22 particles with the Coulomb repulsion 1/r in a periodic 3D cell

22 identical classical particles lie in a periodic cell of volume 22, which is a cube. They and their images interact by v(r) = 1/r, in a uniform neutralizing background. Enclose e₀, the least value of the energy per particle e.

Bounds are rounded outwards (lower ones down, upper ones up). Gaps come from the printed bounds.

The edges are 2.802, 2.802, 2.802, and the wave exp(2πik·x) with indices (n₁ n₂ n₃) has k² = q/7.851, where q = n₁² + n₂² + n₃². Take Ewald's split v = s + w with s = erfc(√π r)/r, and let a hat denote the Fourier transform. Then e = b + ½ Σ s(r) + ½ Σ m ŵ(k). The first sum is over a particle's partners and images, averaged over particles, and the second over k ≠ 0, with m = |Σ exp(2πik·x)|²/484. The constant is b = [−ŝ(0) − w(0)]/2 = −1.5. Both sums are nonnegative, and a particle's own images give 2.31×10⁻¹², so e₀ ≥ −1.5000.

A Bravais lattice fits if its reciprocal basis has integer indices with determinant ±22. The best found are:
basis | q | first three r (partners) | ½ Σ s | ½ Σ m ŵ | e, at most
(2 2 0) (2 −1 −2) (3 −1 1) | 8, 9, 11 | 1.05 (2), 1.081 (2), 1.096 (2) | 0.028459 | 0.032214 | −1.43932
(2 −1 −2) (1 2 2) (0 2 −2) | 9, 9, 8 | 1.027 (2), 1.05 (2), 1.081 (2) | 0.03083 | 0.03454 | −1.4346
(2 −1 −1) (0 3 −1) (1 0 3) | 6, 10, 10 | 0.953 (2), 0.978 (2), 1.103 (2) | 0.0408 | 0.0508 | −1.4084
(1 2 −1) (2 −1 2) (1 −1 −3) | 6, 9, 11 | 0.901 (2), 1.003 (2), 1.167 (2) | 0.04480 | 0.05282 | −1.4023
The best of 304 numerical descents is lower by 0.00084. A particle's nearest partners average 0.73 at 1.02, 0.91 at 1.04–1.05, 1.45 at 1.07–1.08, 5.82 at 1.10–1.15, 0.36 at 1.16 and 1.09 at 1.17–1.18, and its verified energy gives e₀ ≤ −1.44016.

Following Delsarte and Yudin, move a function g(x) = Σ g_k cos(2πk·x)/22 from the first sum to the second. Both stay nonnegative if g lies below s summed over images and g_k ≥ −ŵ(k), and the bound rises by [g₀ − g(0)]/2. Linear programs find g, and Taylor bounds on boxes prove the inequality. Gaps are relative to the 0.0598 between b and the upper bound. Unused waves have g_k = 0, so their ½ Σ m ŵ is dropped, which is listed for the best trial on the same scale. The relaxed (dual) optimum can give an unused wave an impossible m ≤ −0.002, and the first with k² < 5.5 is named.
q up to | waves | lower bound | gap | dropped | violated | seconds
2 | 18 | −1.4972 | 95% | 53% | m(1 1 1) = −0.64 | 0.1
5 | 56 | −1.4795 | 66% | 52% | m(2 1 1) = −0.10 | 0.2
9 | 122 | −1.4655 | 42% | 20% | m(4 0 0) = −0.085 | 0.3
19 | 364 | −1.44572 | 9.3% | under 0.1% | m(4 2 1) = −0.0021 | 0.7
27 | 618 | −1.44540 | 8.8% | under 0.1% | m(5 2 2) = −0.048 | 1.2
38 | 1020 | −1.44531 | 8.6% | under 0.1% | m(5 4 0) = −0.017 | 1.0
So −1.44531 ≤ e₀ ≤ −1.44016.

Some waves of the best certificate, with m averaged over those related by symmetry (uncertified; 0 means zero within the solvers' tolerance):
indices | number | q | k | ŵ | ŵ + g_k | m, relaxed | m, trial
(1 0 0) | 6 | 1 | 0.357 | 1.68 | 1.70 | 0 | 3×10⁻⁷
(1 1 0) | 12 | 2 | 0.505 | 0.561 | 0.565 | 0 | 4×10⁻⁶
(1 1 1) | 8 | 3 | 0.618 | 0.251 | 0.243 | 0 | 1×10⁻⁵
(2 0 0) | 6 | 4 | 0.714 | 0.126 | 0.111 | 0 | 3×10⁻⁵
(2 1 0) | 24 | 5 | 0.798 | 0.0676 | 0.0522 | 0 | 0.00054
(2 1 1) | 24 | 6 | 0.874 | 0.0378 | 0.0227 | 0 | 0.00062
(2 2 0) | 12 | 8 | 1.009 | 0.0127 | 0.0020 | 0 | 0.075
(2 2 1) | 24 | 9 | 1.071 | 0.00758 | 0 | 0.14 | 0.14
(3 0 0) | 6 | 9 | 1.071 | 0.00758 | 0 | 0.0045 | 0.014
(3 1 0) | 24 | 10 | 1.129 | 0.00457 | 0 | 0.15 | 0.11
(3 1 1) | 24 | 11 | 1.184 | 0.00279 | 0 | 0.16 | 0.13
(2 2 2) | 8 | 12 | 1.236 | 0.00171 | 0 | 0.23 | 0.024
(3 2 0) | 24 | 13 | 1.287 | 0.00106 | 0 | 0.042 | 0.055
Over all waves, and from unrounded values, the trial's ½ Σ (ŵ + g_k) m is 41% of the gap, with 18% from (2 2 0), and its pairs' s − g is the rest.

The infinite bcc crystal has e = −1.44423. That lies within the enclosure, so no frustration is proved.